Handy–Bessis bounds for the well x⁸ − x⁵ + 5x²

A particle on the whole line has H = p² + V, with V = x⁸ − x⁵ + 5x² and ħ = 2m = 1. Bound the lowest level, E₀.

Bounds, including derived ones, are rounded outwards (lower ones down, upper ones up). Widths come from the printed numbers.

The lowest state has no node, so μₜ = ∫xᵗψ dx are the moments of a positive measure. For a test function h, (H − E)h = R with
  R = −h″ + (x⁸ − x⁵ + 5x² − E)h.
At E = E₀, ∫Rψ dx = 0. Taking h = xᵗ gives
  μₜ₊₈ − μₜ₊₅ + 5μₜ₊₂ − Eμₜ − t(t − 1)μₜ₋₂ = 0
With μ₀ = 1, in terms of E, μ₁, μ₂, μ₃, μ₄, μ₅, μ₆ and μ₇,
  μ₈ = E − 5μ₂ + μ₅
  μ₉ = Eμ₁ − 5μ₃ + μ₆
  μ₁₀ = 2 + Eμ₂ − 5μ₄ + μ₇
  μ₁₁ = E + 6μ₁ − 5μ₂ + Eμ₃ − 4μ₅

Their Hankel matrix must be positive. For instance,
  μ₆μ₈ − μ₇² = Eμ₆ − 5μ₂μ₆ + μ₅μ₆ − μ₇² ≥ 0
  μ₈μ₁₀ − μ₉² = 2E − 10μ₂ + E²μ₂ − 5Eμ₄ + 2μ₅ + Eμ₇ − E²μ₁² + 10Eμ₁μ₃ − 2Eμ₁μ₆ − 5Eμ₂² + 25μ₂μ₄ + Eμ₂μ₅ − 5μ₂μ₇ − 25μ₃² + 10μ₃μ₆ − 5μ₄μ₅ + μ₅μ₇ − μ₆² ≥ 0
Where that fails, some h has R > 0, which the integral above forbids at E₀. At E = 1.4,
  h = x⁴ − 4x² + 5.3
  h″ = 12x² − 8
  R = x¹² − 4x¹⁰ − x⁹ + 5.3x⁸ + 4x⁷ + 5x⁶ − 5.3x⁵ − 21.4x⁴ + 20.1x² + 0.58
R is positive, with minimum 0.58 at x = 0. As h > 0 too, the local energy E + R/h exceeds E, and E₀ > 1.4 (Barta).
At E = 2.7,
  h = x⁶ − 6x⁴ + 13.6x² + 0.1x − 10.9
  h″ = 30x⁴ − 72x² + 27.2
  R = x¹⁴ − 6x¹² − x¹¹ + 13.6x¹⁰ + 6.1x⁹ − 5.9x⁸ − 13.6x⁷ − 32.8x⁶ + 10.9x⁵ + 54.2x⁴ + 0.5x³ − 19.22x² − 0.27x + 2.23
R is positive, with minimum 0.11 at x ≈ −0.513. Here h changes sign at x ≈ −1.38 and 1.32. Kept only where h < 0, so that hR < 0, the test function is a trial state of energy below E, so E₀ < 2.7.
The table has the best bounds found as more moments are used, each with an exactly checked h. Diagonalization guides the search for E. The interval's width is relative to the first excitation energy, E₁ − E₀ ≈ 5.15.

moments up to | matrix size | E₀ | width | seconds
x⁸ | 5 | ≥ −0.1 | — | 0.02
x¹⁰ | 6 | ≥ −0.1 | — | 0.02
x¹² | 7 | ≥ 1.7 | — | 0.03
x¹⁴ | 8 | [1.7, 2.64] | 0.18 | 0.03
x¹⁶ | 9 | [2.27, 2.62] | 0.068 | 0.04
x²⁰ | 11 | [2.3539, 2.384] | 0.0058 | 0.06
x²⁴ | 13 | [2.3570, 2.35935] | 4.6×10⁻⁴ | 0.1
x²⁸ | 15 | [2.35874, 2.35904] | 5.8×10⁻⁵ | 0.1
x³² | 17 | [2.358820, 2.358875] | 1.1×10⁻⁵ | 0.2
x⁴⁰ | 21 | [2.35885842, 2.35885916] | 1.4×10⁻⁷ | 0.4

Any positive factor may multiply both the measure and the test function, which changes the recursion. With moments up to x¹⁶, and factors scaled to the diagonalized state's size:

factor | E₀ | width
exp(−0.5x²) | [2.335, 2.42] | 0.017
exp(−1.3x²) | [2.332, 2.377] | 0.0087
exp(−3x²) | [2.328, 2.50] | 0.033
exp(−0.5x⁴) | [2.26, 2.67] | 0.080
exp(−x⁴) | ≤ 3.1 | —
exp(−3x⁴) | ≤ 3.5 | —

With the factor exp(−1.3x²),
  R = −h″ + 5.2xh′ + (x⁸ − x⁵ − 1.76x² + 2.6 − E)h
  μₜ₊₈ − μₜ₊₅ − 1.76μₜ₊₂ + [2.6(2t + 1) − E]μₜ − t(t − 1)μₜ₋₂ = 0
At E = 2.2,
  h = x⁴ + 10x³ + 100x² + 10x + 510
  h′ = 4x³ + 30x² + 200x + 10
  h″ = 12x² + 60x + 200
  R = x¹² + 10x¹¹ + 100x¹⁰ + 9x⁹ + 500x⁸ − 100x⁷ − 11.76x⁶ − 527.6x⁵ − 154.8x⁴ + 142.4x³ + 170.4x² − 4x + 4
R is positive, with minimum 4.0 at x ≈ 0.0116. Also h > 0, so E₀ > 2.2.
At E = 2.4,
  h = x⁶ − 0.2x⁵ + 0.7x⁴ − 0.8x³ − 1.6x² − 0.7x − 15.3
  h′ = 6x⁵ − x⁴ + 2.8x³ − 2.4x² − 3.2x − 0.7
  h″ = 30x⁴ − 4x³ + 8.4x² − 4.8x − 3.2
  R = x¹⁴ − 0.2x¹³ + 0.7x¹² − 1.8x¹¹ − 1.4x¹⁰ − 1.4x⁹ − 16.26x⁸ + 1.952x⁷ + 30.868x⁶ + 11.468x⁵ − 12.484x⁴ − 7.408x³ + 1.568x² + 1.02x + 0.14
R is positive, with minimum 0.036 at x ≈ −0.189. Here h changes sign at x ≈ −1.48 and 1.67, so E₀ < 2.4.

moments up to | E₀ with this factor | width | seconds
x⁸ | ≥ 0.8 | — | 0.02
x¹⁰ | [2.18, 3.3] | 0.22 | 0.03
x¹² | [2.24, 2.50] | 0.050 | 0.03
x¹⁴ | [2.26, 2.393] | 0.026 | 0.04
x¹⁶ | [2.332, 2.377] | 0.0087 | 0.05
x²⁰ | [2.3564, 2.3629] | 0.0013 | 0.07
x²⁴ | [2.3582, 2.35921] | 2.0×10⁻⁴ | 0.1
x²⁸ | [2.358809, 2.35895] | 2.7×10⁻⁵ | 0.1
x³² | [2.358846, 2.358867] | 4.1×10⁻⁶ | 0.2
x⁴⁰ | [2.35885859, 2.35885902] | 8.3×10⁻⁸ | 0.4

E₀ is concave in the coefficient of x⁸ in V, with slope ⟨x⁸⟩. The same method gives E₀ ≥ 2.3381062 at 0.8 and E₀ ≥ 2.3774885 at 1.2. The chords to E₀ ≤ 2.35885902 at 1 put ⟨x⁸⟩ in [0.093, 0.104], and diagonalization gives 0.098.

Perturbation theory about the oscillator 6.76x², whose lowest state is exp(−1.3x²), multiplies that state by 1 + h₁ + h₂ + …, with
  h₁ = (780000x + 1335657x² + 676000x³ − 853125x⁴ + 527280x⁵ − 591500x⁶ − 329550x⁸)/13709280
Its partial sums, of the terms as rounded, compare with the best bounds on E₀ as follows.

order | energy term | sum | (sum − nearer bound)/(E₁ − E₀)
0 and 1 | ≈ 2.4051 | 2.4051 | 0.0090
2 | ≈ −0.1643 | 2.2408 | −0.023
3 | ≈ 1.1138 | 3.3546 | 0.19
4 | ≈ −19.6014 | −16.2468 | −3.6
5 | ≈ 702.6728 | 686.4260 | 130

Let E* be the lowest level for V = x⁸ − x⁵ + 2.5x². With test functions exp(−1.3x²) h,
  R = −h″ + 5.2xh′ + (x⁸ − x⁵ − 4.26x² + 2.6 − E)h
  μₜ₊₈ − μₜ₊₅ − 4.26μₜ₊₂ + [2.6(2t + 1) − E]μₜ − t(t − 1)μₜ₋₂ = 0
  μ₈ = −2.6 + E + 4.26μ₂ + μ₅
  μ₉ = −7.8μ₁ + Eμ₁ + 4.26μ₃ + μ₆
  μ₁₀ = 2 − 13μ₂ + Eμ₂ + 4.26μ₄ + μ₇
At E = 1.6,
  h = x⁴ + 6x³ + 30x² + 6x + 62
  h′ = 4x³ + 18x² + 60x + 6
  h″ = 12x² + 36x + 60
  R = x¹² + 6x¹¹ + 30x¹⁰ + 5x⁹ + 56x⁸ − 30x⁷ − 10.26x⁶ − 87.56x⁵ − 106x⁴ + 74.04x³ + 65.88x² + 1.2x + 2
R is positive, with minimum 2.0 at x ≈ −0.00925. Also h > 0, so E* > 1.6.
At E = 2.2,
  h = x⁴ − 1.2x² − 4
  h′ = 4x³ − 2.4x
  h″ = 12x² − 2.4
  R = x¹² − 1.2x¹⁰ − x⁹ − 4x⁸ + 1.2x⁷ − 4.26x⁶ + 4x⁵ + 26.312x⁴ − 7.92x² + 0.8
R is positive, with minimum 0.14 at x ≈ −0.417. Here h changes sign at x ≈ ±1.64, so E* < 2.2.
Moments up to x⁴⁰ put E* in [1.8292527, 1.82925401], and E* − E₀ in [−0.52960632, −0.52960458].